The fifth heavy-hole miniband of a GaAs/AlGaAs superlattice with ten layers in 21.5 nm

At zero in-plane momentum, a heavy hole's envelope u(z) has H = −(d/dz) p (d/dz) + V, with p = (38.1/m) meV nm² for a relative mass m. These model layers repeat without end:

layer | material | d (nm) | V (meV) | m
1 | Al0.4Ga0.6As | 0.8 | 200 | 0.39
2 | GaAs | 4 | 0 | 0.35
3 | Al0.4Ga0.6As | 1.2 | 200 | 0.39
4 | GaAs | 4 | 0 | 0.35
5 | Al0.4Ga0.6As | 0.5 | 200 | 0.39
6 | GaAs | 3 | 0 | 0.35
7 | Al0.4Ga0.6As | 1.2 | 200 | 0.39
8 | GaAs | 2.5 | 0 | 0.35
9 | Al0.4Ga0.6As | 0.8 | 200 | 0.39
10 | GaAs | 3.5 | 0 | 0.35

Enclose miniband 5 for all Bloch vectors, in meV.

All bounds are rounded outwards (lower ones down, upper ones up). Widths, gaps and percentages come from the printed bounds.

A free (Neumann) cut lets u jump, so it can only lower the levels. A hard (Dirichlet) one forces u = 0, and can only raise them. Neither leaves any dependence on the Bloch vector. Cutting all ten interfaces leaves boxes with levels V + p(jπ/d)², from j = 0 if free and j = 1 if hard. Here p ≈ 97.69, 108.857, 97.69, 108.857, 97.69, 108.857, 97.69, 108.857, 97.69, 108.857 and pπ²/d² ≈ 1507, 67.15, 669.6, 67.15, 3857, 119.4, 669.6, 171.9, 1507, 87.70. Rounded outwards, the free levels start 0, 0, 0, 0, 0, 67 and the hard ones 68, 68, 88, 120, 172, 269.

Cutting through the middles of layers 1, 3, 5, 7 and 9 leaves five wells.

between layers | lowest free levels ≥ | lowest hard levels ≤
1 and 3 | 25.0, 104.4 | 44.0, 175.9
3 and 5 | 21.7, 100.4 | 46.5, 185.8
5 and 7 | 30.5, 146.4 | 74.1, 296.1
7 and 9 | 42.7, 184.1 | 90.6, 362.1
9 and 1 | 26.6, 119.6 | 58.0, 232.3

Sorted, these put miniband 5 in [42.7, 90.6] and miniband 6 above 100.4, which proves a gap between them.

Each level is certified by a count. A layer's solution with end values u and w gives ⟨H − E⟩ = a(u² + w²) − 2buw, where q = √(|E − V|/p), a = pq cot qd and b = pq/sin qd (hyperbolic if E < V). Adding these forms gives an exact Schur complement, a cyclic matrix in which neighbouring interfaces couple by −b (the last by +b if u is antiperiodic). So the levels below E number Σ ⌊qd/π⌋, over layers with E > V, plus that matrix's negative pivots (Wittrick–Williams).

By Floquet theory the bottom of miniband 5 is the fifth periodic level. At E = 67.8, with p and q unrounded in the later columns:

layer | E − V | q | qd | a | b
1 | −132.2 | 1.1633 | 0.931 | 155.4878 | 106.1204
2 | 67.8 | 0.7892 | 3.157 | 5650.6808 | −5651.3338
3 | −132.2 | 1.1633 | 1.396 | 128.4879 | 59.9519
4 | 67.8 | 0.7892 | 3.157 | 5650.6808 | −5651.3338
5 | −132.2 | 1.1633 | 0.582 | 216.9365 | 184.7878
6 | 67.8 | 0.7892 | 2.368 | −87.8916 | 122.9043
7 | −132.2 | 1.1633 | 1.396 | 128.4879 | 59.9519
8 | 67.8 | 0.7892 | 1.973 | −36.5452 | 93.3599
9 | −132.2 | 1.1633 | 0.931 | 155.4878 | 106.1204
10 | 67.8 | 0.7892 | 2.762 | −215.4676 | 231.9630

From the interface before layer 1, the diagonal is −59.9798, 5806.1686, 5779.1687, 5779.1687, 5867.6173, 129.0449, 40.5963, 91.9427, 118.9426, −59.9798 and the corner entry −231.9630. These rounded entries have pivots −60.0, 5994, 451, 5771, 334, 26.7, −525, 98.8, 30.7, 0.21, of the same signs as the exact ones, so the count is 2 + 2 = 4 and the bottom is above 67.8.

The top of miniband 5 is the fifth antiperiodic level. At E = 69.1:

layer | E − V | q | qd | a | b
1 | −130.9 | 1.1575 | 0.926 | 155.18 | 106.26
2 | 69.1 | 0.7967 | 3.187 | 1912.29 | −1914.25
3 | −130.9 | 1.1575 | 1.389 | 128.07 | 60.12
4 | 69.1 | 0.7967 | 3.187 | 1912.29 | −1914.25
5 | −130.9 | 1.1575 | 0.579 | 216.73 | 184.89
6 | 69.1 | 0.7967 | 2.390 | −92.84 | 127.05
7 | −130.9 | 1.1575 | 1.389 | 128.07 | 60.12
8 | 69.1 | 0.7967 | 1.992 | −38.84 | 95.03
9 | −130.9 | 1.1575 | 0.926 | 155.18 | 106.26
10 | 69.1 | 0.7967 | 2.789 | −235.37 | 250.84

From the interface before layer 1, the diagonal is −80.19, 2067.47, 2040.36, 2040.36, 2129.02, 123.89, 35.23, 89.23, 116.34, −80.19 and the corner entry 250.84. These rounded entries have pivots −80.2, 2208, 381, 2031, 325, 18.6, −832, 93.6, 19.8, −16.3, of the same signs as the exact ones, so the count is 2 + 3 = 5 and the top is below 69.1.

Bisecting on the same count gives the levels for each choice of cut:

cut at | bottom ≥ | top ≤ | excess over the last row's width | time
every interface | 0 | 172 | 1.4×10⁴% | –
every barrier | 42.7 | 90.6 | 3794% | 2.4 s
middle of layer 1 only | 66.32 | 71.11 | 289% | 0.2 s on average
middle of layer 2 only | 52.8 | 115.0 | 4957% | –
middle of layer 3 only | 67.77 | 69.08 | 6.5% | –
middle of layer 4 only | 56.2 | 113.2 | 4534% | –
middle of layer 5 only | 66.36 | 73.90 | 513% | –
middle of layer 6 only | 56.4 | 111.5 | 4380% | –
middle of layer 7 only | 58.9 | 73.8 | 1111% | –
middle of layer 8 only | 67.7 | 115.7 | 3802% | –
middle of layer 9 only | 57.8 | 79.2 | 1640% | –
middle of layer 10 only | 52.8 | 112.3 | 4737% | –
no cut | 67.80 | 69.03 | – | 0.3 s

The free cut in layer 9 loses about 10 at the bottom. Adding γu² just after it and subtracting γu² just before it changes nothing in the uncut crystal, but makes the bound 64.16 at γ = −78, 67.68 at γ = −160 and 57.50 at γ = −310 meV nm. These γ are chosen from the uncut crystal's edge state, as about half, once and twice its p(du/dz)/u ≈ −155 there.

With no cut, the bottom is also at most 67.81 and the top at least 69.02, so the width lies in [1.21, 1.23]. Miniband 4 ends in [52.86, 52.87], so the gap below lies in [14.93, 14.95]. Miniband 6 starts in [115.83, 115.84], so the gap above lies in [46.80, 46.82].